Moments of a positive wave function for a linear rotor in an axial field

(a) A linear rotor has H = L² + V with V = 2 cos²θ, in units of its rotational constant. E₀ is its lowest energy. Enclose E₀ by the method of Handy and Bessis, with no trial state.
(b) As in (a), with V = 4 cos²θ.
(c) As in (a), with V = 6 cos²θ.

Bounds are rounded outwards (lower ones down, upper ones up). Gaps and percentages come from the rounded numbers as printed.

(a) The ground state has no node, so work among functions of θ alone. Here ∇²ψ = ψ″ + ψ′ cot θ, with weight sin θ. With c = cos θ ∈ [−1, 1], V = 2c².

The lowest eigenfunction ψ is positive, so μₙ = (c²ⁿ, ψ) are moments of a positive measure; set μ₀ = 1. Moving H onto the test function gives Eμₙ = (Hc²ⁿ, ψ), which fixes each next moment.

Eμ₀ = 2μ₁ gives μ₁ = E/2. As c² ≥ 0, μ₁ ≥ 0, that is E ≥ 0. As 1 − c² ≥ 0, μ₀ − μ₁ ≥ 0, that is E ≤ 2.

Eμ₁ = −2μ₀ + 6μ₁ + 2μ₂ gives μ₂ = (E² − 6E + 4)/4. As c²(1 − c²) ≥ 0, μ₁ − μ₂ ≥ 0, that is −E² + 8E − 4 ≥ 0. Its real zeros are near 0.53590 and 7.46. It is negative on [0, 0.535], so E₀ > 0.535. By Cauchy–Schwarz, μ₀μ₂ − μ₁² ≥ 0, that is E ≤ 2/3.

Eμ₂ = −12μ₁ + 20μ₂ + 2μ₃ gives μ₃ = (E³ − 26E² + 148E − 80)/8. By Cauchy–Schwarz with weight c², μ₁μ₃ − μ₂² ≥ 0, that is −7E³ + 52E² − 16E − 8 ≥ 0. Its real zeros are near −0.265, 0.609992 and 7.08. It is negative on [0.535, 0.6099], so E₀ > 0.6099. By Cauchy–Schwarz with weight 1 − c², (μ₀ − μ₁)(μ₂ − μ₃) − (μ₁ − μ₂)² ≥ 0, that is −7E³ + 72E² − 172E + 80 ≥ 0. Its real zeros are near 0.613076, 2.66 and 7.02. It is negative on [0.6131, 2/3], so E₀ < 0.6131.

Eμ₃ = −30μ₂ + 42μ₃ + 2μ₄ gives μ₄ = (E⁴ − 68E³ + 1300E² − 6656E + 3600)/16. By Cauchy–Schwarz with weight c² − c⁴, (μ₁ − μ₂)(μ₃ − μ₄) − (μ₂ − μ₃)² ≥ 0, that is −11E⁵ + 406E⁴ − 4456E³ + 17128E² − 14864E + 3648 ≥ 0. Its real zeros are near 0.472, 0.611295, 7.08, 7.73 and 21.0. It is negative on [0.6099, 0.6112], so E₀ > 0.6112. By Cauchy–Schwarz with weight c⁴, μ₂μ₄ − μ₃² ≥ 0, that is −11E⁵ + 370E⁴ − 3436E³ + 11336E² − 12272E + 4000 ≥ 0. Its real zeros are near 0.611339, 1.01, 3.97, 7.08 and 21.0. It is negative on [0.6114, 0.6131], so E₀ < 0.6114.

So 0.611200 ≤ E₀ ≤ 0.611400, a gap of 0.033% of the zero-point energy. Numerically (uncertified) E₀ ≈ 0.6113143. On the same scale the lower bounds 0.000000, 0.535000, 0.609900 and 0.611200 miss it by 100%, 12%, 0.23% and 0.019%, and the upper bounds 2.000000, 0.666667, 0.613100 and 0.611400 by 227%, 9.1%, 0.29% and 0.014%.

(b) With c = cos θ ∈ [−1, 1], V = 4c².

Eμ₀ = 4μ₁ gives μ₁ = E/4. As c² ≥ 0, μ₁ ≥ 0, that is E ≥ 0. As 1 − c² ≥ 0, μ₀ − μ₁ ≥ 0, that is E ≤ 4.

Eμ₁ = −2μ₀ + 6μ₁ + 4μ₂ gives μ₂ = (E² − 6E + 8)/16. As c²(1 − c²) ≥ 0, μ₁ − μ₂ ≥ 0, that is −E² + 10E − 8 ≥ 0. Its real zeros are near 0.8769 and 9.12. It is negative on [0, 0.87], so E₀ > 0.87. By Cauchy–Schwarz, μ₀μ₂ − μ₁² ≥ 0, that is E ≤ 4/3.

Eμ₂ = −12μ₁ + 20μ₂ + 4μ₃ gives μ₃ = (E³ − 26E² + 176E − 160)/64. By Cauchy–Schwarz with weight c², μ₁μ₃ − μ₂² ≥ 0, that is −7E³ + 62E² − 32E − 32 ≥ 0. Its real zeros are near −0.496, 1.118779 and 8.23. It is negative on [0.87, 1.1187], so E₀ > 1.1187. By Cauchy–Schwarz with weight 1 − c², (μ₀ − μ₁)(μ₂ − μ₃) − (μ₁ − μ₂)² ≥ 0, that is −7E³ + 102E² − 416E + 352 ≥ 0. Its real zeros are near 1.13976, 5.72 and 7.71. It is negative on [1.14, 4/3], so E₀ < 1.14.

Eμ₃ = −30μ₂ + 42μ₃ + 4μ₄ gives μ₄ = (E⁴ − 68E³ + 1388E² − 8272E + 7680)/256. By Cauchy–Schwarz with weight c² − c⁴, (μ₁ − μ₂)(μ₃ − μ₄) − (μ₂ − μ₃)² ≥ 0, that is −11E⁵ + 460E⁴ − 6044E³ + 29248E² − 39104E + 14848 ≥ 0. Its real zeros are near 0.677, 1.127471, 8.22, 9.76 and 22.0. It is negative on [1.1187, 1.1274], so E₀ > 1.1274. By Cauchy–Schwarz with weight c⁴, μ₂μ₄ − μ₃² ≥ 0, that is −11E⁵ + 388E⁴ − 3836E³ + 14560E² − 27968E + 17920 ≥ 0. Its real zeros are near 1.128060, 8.22 and 21.8. It is negative on [1.1281, 1.14], so E₀ < 1.1281.

So 1.12740 ≤ E₀ ≤ 1.12810, a gap of 0.062% of the zero-point energy. Numerically (uncertified) E₀ ≈ 1.127734. On the same scale the lower bounds 0.00000, 0.87000, 1.11870 and 1.12740 miss it by 100%, 23%, 0.80% and 0.030%, and the upper bounds 4.00000, 1.33334, 1.14000 and 1.12810 by 255%, 18%, 1.1% and 0.032%.

(c) With c = cos θ ∈ [−1, 1], V = 6c².

Eμ₀ = 6μ₁ gives μ₁ = E/6. As c² ≥ 0, μ₁ ≥ 0, that is E ≥ 0. As 1 − c² ≥ 0, μ₀ − μ₁ ≥ 0, that is E ≤ 6.

Eμ₁ = −2μ₀ + 6μ₁ + 6μ₂ gives μ₂ = (E² − 6E + 12)/36. As c²(1 − c²) ≥ 0, μ₁ − μ₂ ≥ 0, that is −E² + 12E − 12 ≥ 0. Its real zeros are near 1.1010 and 10.9. It is negative on [0, 1.1], so E₀ > 1.1. By Cauchy–Schwarz, μ₀μ₂ − μ₁² ≥ 0, that is E ≤ 2.

Eμ₂ = −12μ₁ + 20μ₂ + 6μ₃ gives μ₃ = (E³ − 26E² + 204E − 240)/216. By Cauchy–Schwarz with weight c², μ₁μ₃ − μ₂² ≥ 0, that is −7E³ + 72E² − 48E − 72 ≥ 0. Its real zeros are near −0.705, 1.54588 and 9.44. It is negative on [1.1, 1.545], so E₀ > 1.545. By Cauchy–Schwarz with weight 1 − c², (μ₀ − μ₁)(μ₂ − μ₃) − (μ₁ − μ₂)² ≥ 0, that is −7E³ + 132E² − 732E + 864 ≥ 0. Its real zero is near 1.60564. It is negative on [1.606, 2], so E₀ < 1.606.

Eμ₃ = −30μ₂ + 42μ₃ + 6μ₄ gives μ₄ = (E⁴ − 68E³ + 1476E² − 9888E + 12240)/1296. By Cauchy–Schwarz with weight c² − c⁴, (μ₁ − μ₂)(μ₃ − μ₄) − (μ₂ − μ₃)² ≥ 0, that is −11E⁵ + 514E⁴ − 7800E³ + 44520E² − 73872E + 33408 ≥ 0. Its real zeros are near 0.746, 1.570054, 9.40, 12.0 and 23.0. It is negative on [1.545, 1.57], so E₀ > 1.57. By Cauchy–Schwarz with weight c⁴, μ₂μ₄ − μ₃² ≥ 0, that is −11E⁵ + 406E⁴ − 4236E³ + 17592E² − 47088E + 44640 ≥ 0. Its real zeros are near 1.572516, 9.39 and 22.7. It is negative on [1.5726, 1.606], so E₀ < 1.5726.

Eμ₄ = −56μ₃ + 72μ₄ + 6μ₅ gives μ₅ = (E⁵ − 140E⁴ + 6708E³ − 124896E² + 792720E − 961920)/7776. As c⁶(1 − c²)² ≥ 0, μ₃ − 2μ₄ + μ₅ ≥ 0, that is E⁵ − 152E⁴ + 7560E³ − 143544E² + 918720E − 1117440 ≥ 0. Its real zeros are near 1.571014, 9.40, 23.1, 44.7 and 73.2. It is negative on [1.57, 1.571], so E₀ > 1.571. As c⁴(1 − c²)³ ≥ 0, μ₂ − 3μ₃ + 3μ₄ − μ₅ ≥ 0, that is −E⁵ + 158E⁴ − 8040E³ + 154488E² − 994032E + 1210752 ≥ 0. Its real zeros are near 1.571336, 9.40, 23.1, 45.0 and 79.0. It is negative on [1.5714, 1.5726], so E₀ < 1.5714.

So 1.57100 ≤ E₀ ≤ 1.57140, a gap of 0.025% of the zero-point energy. Numerically (uncertified) E₀ ≈ 1.571156. On the same scale the lower bounds 0.00000, 1.10000, 1.54500, 1.57000 and 1.57100 miss it by 100%, 30%, 1.7%, 0.074% and 0.0099%, and the upper bounds 6.00000, 2.00000, 1.60600, 1.57260 and 1.57140 by 282%, 27%, 2.2%, 0.092% and 0.016%.